Temple's bound with a proved gap for a 15-site piece of the square lattice in the Hubbard model

The sites, with one orbital each, lie on a square grid:

 1   2   3   4
 5   6   7   8   9
    10  11  12  13
    14  15

The 21 nearest-neighbour bonds are 1–2–3–4, 5–6–7–8–9, 10–11–12–13, 14–15, 1–5, 2–6, 3–7, 4–8, 6–10, 7–11, 8–12, 9–13, 10–14 and 11–15. The Hamiltonian is H = −Σ tᵢⱼhᵢⱼ + U Σ nᵢ↑nᵢ↓, where hᵢⱼ = Σσ (c†ᵢσ cⱼσ + h.c.) hops along a bond. The hopping tᵢⱼ is 1.5 on 11–15, and 1 on the other bonds, with U = 6.

With four electrons and total spin 0, this finite lattice model has 4,200 multiplets, with energies E₀ ≤ E₁ ≤ …. We bound E₀ from both sides, using only products of the Hamiltonian with vectors.

Bounds are rounded outwards: lower ones (including Temple's ρ) down, and upper ones (the mean energies) up. Differences and percentages come from the printed numbers.

Temple's inequality says that a state with mean energy m and variance σ² gives E₀ ≥ m − σ²/(ρ − m), provided that m < ρ ≤ E₁. It follows from ⟨(H − E₀)(H − ρ)⟩ ≥ 0. A Ritz value for E₁ is an upper bound, so it can't serve as ρ. But the repulsion is positive, so no level Eⱼ falls as U grows, and at U = 0 all are known. The one-electron levels are ±3.194, ±2.203, ±2.116, ±1.314, ±0.709, ±0.607, ±0.346 and 0. Listing their occupations from the lowest up, the free singlets begin:

level | occupations | energy
E₀ | 22 | −10.794
E₁ | 211 | −10.707
E₂ | 202 | −10.620
E₃ | 2101 | −9.905
E₄ | 2011 | −9.818
E₅ | 121 | −9.716

The free E₁ gives ρ = −10.708, but at U = 6 the best trial state has m = −9.8748965, which is above it. So start from E₄ ≥ −9.818 and raise U in steps, with the start and the steps planned from the numerical low spectrum up to the final U. Eⱼ ≥ x means that at most j levels lie below x, so finding i of them in a window under x leaves at most j − i below the window, there and at all larger U. Residuals verify each value to 10⁻⁴ (0.06 s in all, without the planning).

U | known | eigenvalues found below that | conclusion
0.25 | E₄ ≥ −9.818 | −9.8240 | E₃ ≥ −9.825
3.4 | E₃ ≥ −9.825 | −9.8293 | E₂ ≥ −9.830
5.6 | E₂ ≥ −9.830 | −9.8388 | E₁ ≥ −9.839

So ρ = −9.839 is valid at U = 6, whereas such a chain from E₂ or E₃ is estimated to end near −10.63 or −9.93. The trial states are Lanczos vectors grown from the free ground singlet, which has Σ⟨nᵢ↑nᵢ↓⟩ = 0.0179 + 0.0574 + 2×0.0149 + 0.0010 + 0.0161 + 0.0622 + 0.0299 + 0.0169 + 0.0029 + 0.0068 + 0.0652 + 0.0292 + 0.0046 + 0.0017 = 0.3416, and so m ≈ −10.794 + 6×0.3416. The tridiagonal matrix begins with −8.74, 1.44, 5.25, 4.68, 2.15 on its diagonal and 3.14, 4.25, 8.72, 5.69 beside it. Lehmann's bound is Temple's for the vector of the same Krylov space that makes it highest. Widths are shares of the 1.13 that m gains in all.

Lanczos steps | m ≥ E₀ | σ² | ρ − m | Temple | width | Lehmann | width
0 | −8.744 | 9.85 | −1.095 | no bound | – | no bound | –
1 | −9.633 | 1.34 | −0.206 | no bound | – | no bound | –
2 | −9.732 | 0.549 | −0.107 | no bound | – | no bound | –
3 | −9.793 | 0.218 | −0.046 | no bound | – | no bound | –
4 | −9.818 | 0.128 | −0.021 | no bound | – | no bound | –
6 | −9.84453 | 0.0438 | 0.00553 | −17.8 | 704% | −15.5 | 500%
8 | −9.85597 | 0.0312 | 0.01697 | −11.70 | 163% | −10.57 | 63%
10 | −9.8639 | 0.0210 | 0.0249 | −10.71 | 75% | −10.12 | 23%
12 | −9.86915 | 0.01118 | 0.03015 | −10.24 | 33% | −9.98 | 9.8%
15 | −9.8723 | 0.00348 | 0.0333 | −9.98 | 9.5% | −9.906 | 3.0%
20 | −9.8734 | 0.000654 | 0.0344 | −9.893 | 1.7% | −9.8780 | 0.41%
25 | −9.8740 | 0.00131 | 0.0350 | −9.912 | 3.4% | −9.8761 | 0.19%
30 | −9.87485 | 0.000234 | 0.03585 | −9.8814 | 0.58% | −9.87564 | 0.070%
40 | −9.8748965 | 0.000000064 | 0.0358965 | −9.874899 | 0.00022% | −9.874898 | 0.00013%

Taking E₀ ≈ −9.8748965, after 15 steps the upper bound is off by 0.0026 and Temple's by 0.11. The inequality allows the admixed states to sit at ρ, 0.0359 above E₀, while their typical excitation energy σ²/(m − E₀) is 0.00348/0.0026 ≈ 1.3. The numerical E₁ ≈ −9.811 in place of ρ would narrow Temple's last bracket by a factor of 1.78. Temple's last bound is −9.874899, and Lehmann's best gives −9.874898 ≤ E₀ ≤ −9.8748965. This singlet is nondegenerate, with the next at least 0.0358965 higher.